Gap of the AKLT model on a decorated dice lattice

Put a spin 3/2 on each vertex of degree 3 and a spin 3 on each vertex of degree 6 of the dice lattice (the hubs), and 2 spins 1 along each edge. H sums, over neighbouring pairs, the projector on their highest total spin. Its unique ground state Ω has one spin-½ singlet on each bond. Bound the gap Δ on all large tori.

All bounds and ranges are rounded outwards (lower limits down, upper ones up). The percentage width comes from the printed bounds.

A star is a hub with ℓ sites on each leg. Its zero-energy states are labelled by a free spin ½ at the end of each leg. Their Gram matrix is the hub's symmetrizer, with each site multiplying its leg's σᶻ by −1/3 and σˣ, σʸ by −1/3. Normalized to mean 1, it has the eigenvalues
degree 3, ℓ = 1: 8/9 (×4), 10/9 (×4)
degree 3, ℓ = 2: 80/81 (×4), 82/81 (×4)
degree 6, ℓ = 1: 512/729 (×5), 1792/2187 (×27), 3968/3645 (×25), 8128/5103 (×7)
degree 6, ℓ = 2: 0.9634 (×5), 0.9795 (×27), 1.012 (×25), 1.062 (×7)

Neighbouring stars share 2ℓ − 2 sites. Let δ be the cosine of the least nonzero angle between their zero-energy spaces, which such Gram matrices determine. The projectors P on the stars' excited states obey {P,P′} ≥ −δ(tP + P′/t) for any t > 0, and other pairs commute. So ΣP has a gap of at least 1 − (3√2)δ:
ℓ | shared sites b | (1/3)ᵇ, for comparison | δ ≤ | 1 − (3√2)δ ≥ | seconds, including any work on the star's gap below
2 | 2 | 0.111 | 0.124 | 0.473 | 4

The star with ℓ = 1 can be diagonalized. Its lowest sectors:
degree | Sᶻ | states | zero modes | next level ≥
3 | 1/2 | 22 | 3 | 0.2834
3 | 3/2 | 17 | 1 | 0.2834
3 | 5/2 | 10 | 0 | 0.2834
3 | 7/2 | 4 | 0 | 1.1999
6 | 0 | 673 | 20 | 0.0664
6 | 1 | 644 | 15 | 0.0664
6 | 2 | 560 | 6 | 0.0664
6 | 3 | 435 | 1 | 0.0664
6 | 4 | 294 | 0 | 0.0664
6 | 5 | 168 | 0 | 0.3641
Longer legs are glued on one at a time, each sharing one site with the star. Parts with gaps e and e′, whose zero-energy spaces meet at cosine d, have a joint gap of at least [e + e′ − √((e − e′)² + 4ee′d²)]/2. A star's terms add up to at least eP, and no bond lies in more than two stars, so H ≥ (e/2)ΣP.
For ℓ = 2, a leg has e′ ≥ 0.9999. At degree 3 the steps have d ≤ 0.504, 0.464, 0.429 and leave e ≥ 0.194, 0.145, 0.114, whereas diagonalizing that star gives 0.312. At degree 6 the steps have d ≤ 0.589, 0.577, 0.556, 0.523, 0.49, 0.458 and leave e ≥ 0.0423, 0.0278, 0.019, 0.0137, 0.0103, 0.00812. So Δ ≥ 0.00812 × 0.473/2 ≥ 0.00192.

Upper bound. Act on Ω with Σ(−1)ⁱuᵢOᵢ over the spins 1 of one edge, which by symmetry gives a state orthogonal to it. On that edge and its two hubs, Ω is an unknown mixture within 18 zero-energy states, so the trial energy lies between the extreme eigenvalues of a problem of that size. Where O = Sᶻ and S⁺ share a u, only the better is listed:
O | u | trial energy
Sᶻ | 1, 1 | 0.327 to 0.605
Sᶻ | 3, 5 | 0.32 to 0.584

So the model is gapped, with 0.00192 ≤ Δ ≤ 0.584, a width of 99.7% of the upper bound.